Three lower bounds compared for a quartic-plus-sextic potential on the line

(a) A particle on the line has H = −d²/dx² + V with V = x⁶ + 4x⁴ (ħ²/2m = 1). E₀ is its lowest energy. Bound E₀ by a solvable potential, by a factorization and by Temple's inequality.
(b) As in (a), with V = x⁶ + 9x⁴.

Bounds are rounded outwards (lower ones down, upper ones up), and energy variances are rounded up. Gaps, percentages and ratios of misses come from the rounded numbers as printed.

(a) The ground state has no node, so work among even states. By symmetry all formulas are written for x > 0.

The harmonic potential V₀ = 9x²/4 has levels eₙ = (3/2)(4n + 1). Since
  V − V₀ + 1/3 = x⁶ + 4x⁴ − 9x²/4 + 1/3 = (243/64)(x² − 8/27)² + x⁶ + 13x⁴/64 ≥ 0
min–max gives E₀ ≥ 3/2 − 1/3 = 7/6.

For real W(x), integrating ‖ψ′ + Wψ‖² by parts gives H = A†A + U, with A = d/dx + W and U = V + W′ − W² (W(0) = 0 leaves no boundary term). As A†A ≥ 0, E₀ ≥ inf U, and a number lies under U if the difference can be written with no negative term. With W = bx³ + ax, U = (1 − b²)x⁶ + (4 − 2ab)x⁴ + (3b − a²)x² + a, and inf U is largest near a = 1.79 and b = 1.00. For W = x³ + 9x/5,
  W′ = 3x² + 9/5 and W² = x⁶ + 18x⁴/5 + 81x²/25
  U = 2x⁴/5 − 6x²/25 + 9/5
  U − 441/250 = 2x⁴/5 − 6x²/25 + 9/250 = (2/5)(x² − 3/10)² ≥ 0
so E₀ ≥ 441/250 = 1.764.

Let E₁ be the next level in this sector. The harmonic potential V₀ = 9x² has levels eₙ = 3(4n + 1). Since
  V − V₀ + 25/6 = x⁶ + 4x⁴ − 9x² + 25/6 = x²(x² − 1)² + 6(x² − 5/6)² ≥ 0
min–max gives E₁ ≥ 15 − 25/6 = 65/6. If E₁ ≥ ρ, then (H − E₀)(H − ρ) ≥ 0, so a state of mean energy η < ρ and variance σ² gives Temple's bounds η − σ²/(ρ − η) ≤ E₀ ≤ η.

For ψ = φ = e^(−3x²/2), (H − 3)ψ = (x⁶ + 4x⁴ − 9x²)φ. Averaging over the normalized φ², ⟨xⁿ⁺²⟩/⟨xⁿ⟩ = (n + 1)/6, so ⟨x²⟩ = 1/6, ⟨x⁴⟩ = 1/12, ⟨x⁶⟩ = 5/72, ⟨x⁸⟩ = 35/432, ⟨x¹⁰⟩ = 35/288 and ⟨x¹²⟩ = 385/1728. Then
  (ψ, (H − 3)ψ) = ⟨x⁶ + 4x⁴ − 9x²⟩ = 5/72 + 1/3 − 3/2 = −79/72
  ‖(H − 3)ψ‖² = ⟨x¹² + 8x¹⁰ − 2x⁸ − 72x⁶ + 81x⁴⟩ = 385/1728 + 35/36 − 35/216 − 5 + 27/4 = 1603/576
so η = 3 − 79/72 = 137/72 and σ² = 1603/576 − (79/72)² = 4093/2592. Thus E₀ ≥ 137/72 − (4093/2592)/(65/6 − 137/72) = 26635/15432 > 1.725.

So 1.764 ≤ E₀ ≤ 1.903, a gap of 7.7% of the zero-point energy. Numerically (uncertified) E₀ ≈ 1.7967. On the same scale the lower bounds 1.166, 1.764 and 1.725 miss it by 35%, 1.8% and 4.0%, and the upper by 5.9%. Here the factorization comes 0.0717/0.0327 ≈ 2.2 times closer than Temple's inequality.

(b) The harmonic potential V₀ = 4x² has levels eₙ = 2(4n + 1). Since
  V − V₀ + 1/2 = x⁶ + 9x⁴ − 4x² + 1/2 = 8(x² − 1/4)² + x⁶ + x⁴ ≥ 0
min–max gives E₀ ≥ 2 − 1/2 = 3/2.

With W = kx³ + bx² + ax, U = (1 − k²)x⁶ − 2bkx⁵ + (−2ak − b² + 9)x⁴ − 2abx³ + (3k − a²)x² + 2bx + a, and inf U is largest near a = 2.17, b = 0.447 and k = 0.978. For W = 29x³/30 + 7x²/15 + 13x/6,
  W′ = 29x²/10 + 14x/15 + 13/6 and W² = 841x⁶/900 + 203x⁵/225 + 661x⁴/150 + 91x³/45 + 169x²/36
  U = 59x⁶/900 − 203x⁵/225 + 689x⁴/150 − 91x³/45 − 323x²/180 + 14x/15 + 13/6
  U − 13/6 = x(x − 3/5)²[(59/900)x(x − 1853/295)² + 330197x/331875 + 72338/28125] + 149x²/56250 + 1736x/234375 ≥ 0
so E₀ ≥ 13/6 > 2.166.

The harmonic potential V₀ = 16x² has levels eₙ = 4(4n + 1). Since
  V − V₀ + 20/3 = x⁶ + 9x⁴ − 16x² + 20/3 = (x² − 2/3)²(x² + 13/3) + 6(x² − 8/9)² ≥ 0
min–max gives E₁ ≥ 20 − 20/3 = 40/3.

For ψ = φ = e^(−7x²/4), (H − 7/2)ψ = (x⁶ + 9x⁴ − 49x²/4)φ. Averaging over the normalized φ², ⟨xⁿ⁺²⟩/⟨xⁿ⟩ = (n + 1)/7, so ⟨x²⟩ = 1/7, ⟨x⁴⟩ = 3/49, ⟨x⁶⟩ = 15/343, ⟨x⁸⟩ = 15/343, ⟨x¹⁰⟩ = 135/2401 and ⟨x¹²⟩ = 1485/16807. Then
  (ψ, (H − 7/2)ψ) = ⟨x⁶ + 9x⁴ − 49x²/4⟩ = 15/343 + 27/49 − 7/4 = −1585/1372
  ‖(H − 7/2)ψ‖² = ⟨x¹² + 18x¹⁰ + 113x⁸/2 − 441x⁶/2 + 2401x⁴/16⟩ = 1485/16807 + 2430/2401 + 1695/686 − 135/14 + 147/16 = 837909/268912
so η = 7/2 − 1585/1372 = 3217/1372 and σ² = 837909/268912 − (1585/1372)² < 1.79. Thus E₀ ≥ 3217/1372 − 1.79/(40/3 − 3217/1372) > 2.181.

So 2.181 ≤ E₀ ≤ 2.345, a gap of 7.3% of the zero-point energy. Numerically (uncertified) E₀ ≈ 2.2611. On the same scale the lower bounds 1.500, 2.166 and 2.181 miss it by 34%, 4.2% and 3.5%, and the upper by 3.7%. Here Temple's inequality comes 0.0951/0.0801 ≈ 1.2 times closer than the factorization.